Temple's inequality by Wick ordering in two dimensions

(a) A particle in two dimensions has H = −∇² + V with V = x⁴/4 + y⁴/4 − xy²/2 + x² (ħ²/2m = 1). E₀ is its lowest energy. Enclose E₀ from the mean and variance of H in a Gaussian.
(b) As in (a), with V = x⁴/4 + y⁴/4 − xy²/2 + x² + y².
(c) As in (a), with V = x⁴/4 + y⁴/4 − xy²/2 + x² + 4y².

Bounds are rounded outwards (lower ones down, upper ones up), and energy variances are rounded up. Gaps and percentages come from the rounded numbers as printed.

(a) The ground state is unchanged by every reversal of coordinates that keeps V; let E₁ be the next such level. With V₀ = x² + y²/4,
  V − V₀ = (1/4)(x² − 1)² + (1/4)(y² − x − 1/2)² + (1/4)(x − 1/2)² − 3/8
V₀'s first such excited state is the one that grows as x times its Gaussian, at 1 + 1/2 + 2 = 7/2, so E₁ ≥ 7/2 − 3/8 = 25/8 = ρ. If E₁ ≥ ρ, then (H − E₀)(H − ρ) ≥ 0, so a state of mean energy η < ρ and variance σ² gives Temple's bounds η − σ²/(ρ − η) ≤ E₀ ≤ η.

If a Gaussian φ² gives x the variance α, the Wick powers :x²: = x² − α, :x³: = x³ − 3αx and :x⁴: = x⁴ − 6αx² + 3α² are orthogonal, with ⟨(:xⁿ:)²⟩ = n!αⁿ. Mixed powers are their products. In them, the constant term of Hφ/φ is η and the rest gives σ².

Take φ = e^(−x²/2 − y²/2), with variances (1/2, 1/2). Then
  Hφ/φ = x⁴/4 + y⁴/4 − xy²/2 − y² + 2
    = (1/4):x⁴: + (1/4):y⁴: − (1/2):xy²: + (3/4):x²: − (1/4):y²: − (1/4):x: + 15/8
  σ² = (1/4)²(3/2) + (1/4)²(3/2) + (1/2)²(1/4) + (3/4)²(1/2) + (1/4)²(1/2) + (1/4)²(1/2) ≤ 0.594
with 47% of that from :x²:. So η = 15/8 and E₀ ≥ 15/8 − 0.594/(25/8 − 15/8) = 6999/5000 > 1.399.

Take φ = e^(−2x²/3 − y²/2), with variances (3/8, 1/2). Then
  Hφ/φ = x⁴/4 + y⁴/4 − xy²/2 − 7x²/9 − y² + 7/3
    = (1/4):x⁴: + (1/4):y⁴: − (1/2):xy²: − (31/144):x²: − (1/4):y²: − (1/4):x: + 1409/768
  σ² = (1/4)²(243/512) + (1/4)²(3/2) + (1/2)²(3/16) + (31/144)²(9/32) + (1/4)²(1/2) + (1/4)²(3/8) ≤ 0.239
with 39% of that from :y⁴:. So η = 1409/768 and E₀ ≥ 1409/768 − 0.239/(25/8 − 1409/768) > 1.649.

So 1.649 ≤ E₀ ≤ 1.835, a gap of 10% of the zero-point energy. Numerically (uncertified) E₀ ≈ 1.7873. On the same scale the lower bounds 1.399 and 1.649 miss it by 22% and 7.7%, and the upper bounds 1.875 and 1.835 by 4.9% and 2.7%.

(b) With V₀ = 16x²/9 + 4y²/9,
  V − V₀ = (1/4)(x² − y²/2 − 14/9)² + (3/16)(y² − 2/9)² + (1/4)(xy − y)² − 199/324
V₀'s first such excited state is the one that grows as x times its Gaussian, at 4/3 + 2/3 + 8/3 = 14/3, so E₁ ≥ 14/3 − 199/324 > 4 = ρ.

Take φ = e^(−3x²/4 − 3y²/4), with variances (1/3, 1/3). Then
  Hφ/φ = x⁴/4 + y⁴/4 − xy²/2 − 5x²/4 − 5y²/4 + 3
    = (1/4):x⁴: + (1/4):y⁴: − (1/2):xy²: − (3/4):x²: − (3/4):y²: − (1/6):x: + 7/3
  σ² = (1/4)²(8/27) + (1/4)²(8/27) + (1/2)²(2/27) + (3/4)²(2/9) + (3/4)²(2/9) + (1/6)²(1/3) ≤ 0.315
with 40% of that from :x²:. So η = 7/3 and E₀ ≥ 7/3 − 0.315/(4 − 7/3) = 6433/3000 > 2.144.

Take φ = e^(−2x²/3 − 2y²/3), with variances (3/8, 3/8). Then
  Hφ/φ = x⁴/4 + y⁴/4 − xy²/2 − 7x²/9 − 7y²/9 + 8/3
    = (1/4):x⁴: + (1/4):y⁴: − (1/2):xy²: − (31/144):x²: − (31/144):y²: − (3/16):x: + 881/384
  σ² = (1/4)²(243/512) + (1/4)²(243/512) + (1/2)²(27/256) + (31/144)²(9/32) + (31/144)²(9/32) + (3/16)²(3/8) ≤ 0.125
with 24% of that from :x⁴:. So η = 881/384 and E₀ ≥ 881/384 − 0.125/(4 − 881/384) > 2.220.

So 2.220 ≤ E₀ ≤ 2.295, a gap of 3.3% of the zero-point energy. Numerically (uncertified) E₀ ≈ 2.2735. On the same scale the lower bounds 2.144 and 2.220 miss it by 5.7% and 2.4%, and the upper bounds 2.334 and 2.295 by 2.7% and 0.95%.

(c) With V₀ = 16x²/9 + 25y²/9,
  V − V₀ = (1/4)(x² − 2y²/3 − 14/9)² + (5/36)(y² + 2/15)² + (1/3)(xy − 3y/4)² + 23y²/48 − 82/135
V₀'s first such excited state is the one that grows as x times its Gaussian, at 4/3 + 5/3 + 8/3 = 17/3, so E₁ ≥ 17/3 − 82/135 > 5 = ρ.

Take φ = e^(−3x²/4 − y²), with variances (1/3, 1/4). Then
  Hφ/φ = x⁴/4 + y⁴/4 − xy²/2 − 5x²/4 + 7/2
    = (1/4):x⁴: + (1/4):y⁴: − (1/2):xy²: − (3/4):x²: + (3/8):y²: − (1/8):x: + 617/192
  σ² = (1/4)²(8/27) + (1/4)²(3/32) + (1/2)²(1/24) + (3/4)²(2/9) + (3/8)²(1/8) + (1/8)²(1/3) ≤ 0.183
with 68% of that from :x²:. So η = 617/192 and E₀ ≥ 617/192 − 0.183/(5 − 617/192) > 3.111.

Take φ = e^(−5x²/8 − 25y²/24), with variances (2/5, 6/25). Then
  Hφ/φ = x⁴/4 + y⁴/4 − xy²/2 − 9x²/16 − 49y²/144 + 10/3
    = (1/4):x⁴: + (1/4):y⁴: − (1/2):xy²: + (3/80):x²: + (71/3600):y²: − (3/25):x: + 5981/1875
  σ² = (1/4)²(384/625) + (1/4)²(31104/390625) + (1/2)²(144/3125) + (3/80)²(8/25) + (71/3600)²(72/625) + (3/25)²(2/5) ≤ 0.0612
with 63% of that from :x⁴:. So η = 5981/1875 and E₀ ≥ 5981/1875 − 0.0612/(5 − 5981/1875) > 3.156.

So 3.156 ≤ E₀ ≤ 3.190, a gap of 1.1% of the zero-point energy. Numerically (uncertified) E₀ ≈ 3.1832. On the same scale the lower bounds 3.111 and 3.156 miss it by 2.3% and 0.85%, and the upper bounds 3.214 and 3.190 by 0.97% and 0.21%.